Energy bounds for the spin-1 Heisenberg chain with bonds from the substitution A → AB, B → BABB

An infinite chain has spins Sₙ of length 1 (ħ = 1). A bond of type A adds Sₙ·Sₙ₊₁ to H, and one of type B adds −2 Sₙ·Sₙ₊₁. The letters are those of the infinite word that A → AB, B → BABB generates. Bound the ground-state energy per site, e.

Bounds are rounded outwards (lower ones down, upper ones up). Gaps come from the printed bounds.

The word begins ABBABBBABBABBABBBABBBABB. The letter counts transform by [[1, 1], [1, 3]], with leading eigenvalue 2 + √2, so A and B have frequencies (2 − √2)/2 and √2/2. Counting longer words in the substituted ones gives theirs likewise. Share each term equally among the windows of three spins that hold it. H is the sum of the windows' operators, so e is at least the mean of their lowest levels.

bonds | frequency | operator | lowest level
AB | (2 − √2)/2 | 0.5 S₁·S₂ − S₂·S₃ | −1.79244
BA | (2 − √2)/2 | −S₁·S₂ + 0.5 S₂·S₃ | −1.79244
BB | −1 + √2 | −S₁·S₂ − S₂·S₃ | −2

So e ≥ −1.8785.

On four spins equal shares give −1.8595. Shares may depend on the word, if they still add up along the chain. These optimized and rounded ones do better:

bonds | frequency | operator | lowest level
ABB | (2 − √2)/2 | 0.5 S₁·S₂ − 1.5 S₂·S₃ − 0.5 S₃·S₄ | −2.7432
BAB | (2 − √2)/2 | 0 | 0
BBA | (2 − √2)/2 | −0.5 S₁·S₂ − 1.5 S₂·S₃ + 0.5 S₃·S₄ | −2.7432
BBB | (−4 + 3√2)/2 | −0.5 S₁·S₂ − S₂·S₃ − 0.5 S₃·S₄ | −2

So e ≥ −1.8496.

On five spins equal shares give −1.8466. These optimized and rounded ones do better:

bonds | frequency | operator | lowest level
ABBA | 3 − 2√2 | 0.2 S₁·S₂ − 0.9 S₂·S₃ − 0.9 S₃·S₄ + 0.2 S₄·S₅ | −2.3800
ABBB | (−4 + 3√2)/2 | 0.2 S₁·S₂ − S₂·S₃ − 0.8 S₃·S₄ − 0.1 S₄·S₅ | −2.1806
BABB | (2 − √2)/2 | −0.4 S₁·S₂ + 0.3 S₂·S₃ − 0.5 S₃·S₄ − 0.2 S₄·S₅ | −1.5408
BBAB | (2 − √2)/2 | −0.2 S₁·S₂ − 0.5 S₂·S₃ + 0.3 S₃·S₄ − 0.4 S₄·S₅ | −1.5408
BBBA | (−4 + 3√2)/2 | −0.1 S₁·S₂ − 0.8 S₂·S₃ − S₃·S₄ + 0.2 S₄·S₅ | −2.1806

So e ≥ −1.8401.

From above, cut the chain into blocks in symmetrized ground states, so that cut bonds average to zero. For example, open blocks have ground energies −2.000 for A, −2.000 for B, −5.507 for ABB, −5.547 for BAB and −6.000 for BBB. Optimized cuts give e ≤ −0.99999 for blocks of up to 2 spins, −1.416 for 4, −1.550 for 6, −1.619 for 8 and −1.667 for 10. With up to six, the main blocks are BBABB (30% of the spins), BBBAB (21%) and BABBB (21%). After 5 substitutions A and B become blocks of 232 and 560 spins that tile the chain with the frequencies of A and B. On them, matrix-product states of bond dimension 16 have energies of at most −416.68 and −1008.15, so the mean energy over the mean length gives e ≤ −1.799.

In the optimized lower bounds below, each window may pass to the next any operator on their common spins, which can beat the shares printed above. A gap is the distance to −1.799, as a fraction of |e| ≈ 1.799.

spins | words | equal shares | gap | optimized | gap | time
3 | 3 | −1.8785 | 4.4% | −1.8785 | 4.4% | 0.2 s
4 | 4 | −1.8595 | 3.4% | −1.8496 | 2.8% | 0.3 s
5 | 5 | −1.8466 | 2.6% | −1.839 | 2.2% | 0.7 s
6 | 6 | −1.846 | 2.6% | −1.837 | 2.1% | 3 s

Hence −1.837 ≤ e ≤ −1.799. The lower bound comes from the optimized windows of six spins in this table, by a separate certificate that is not printed.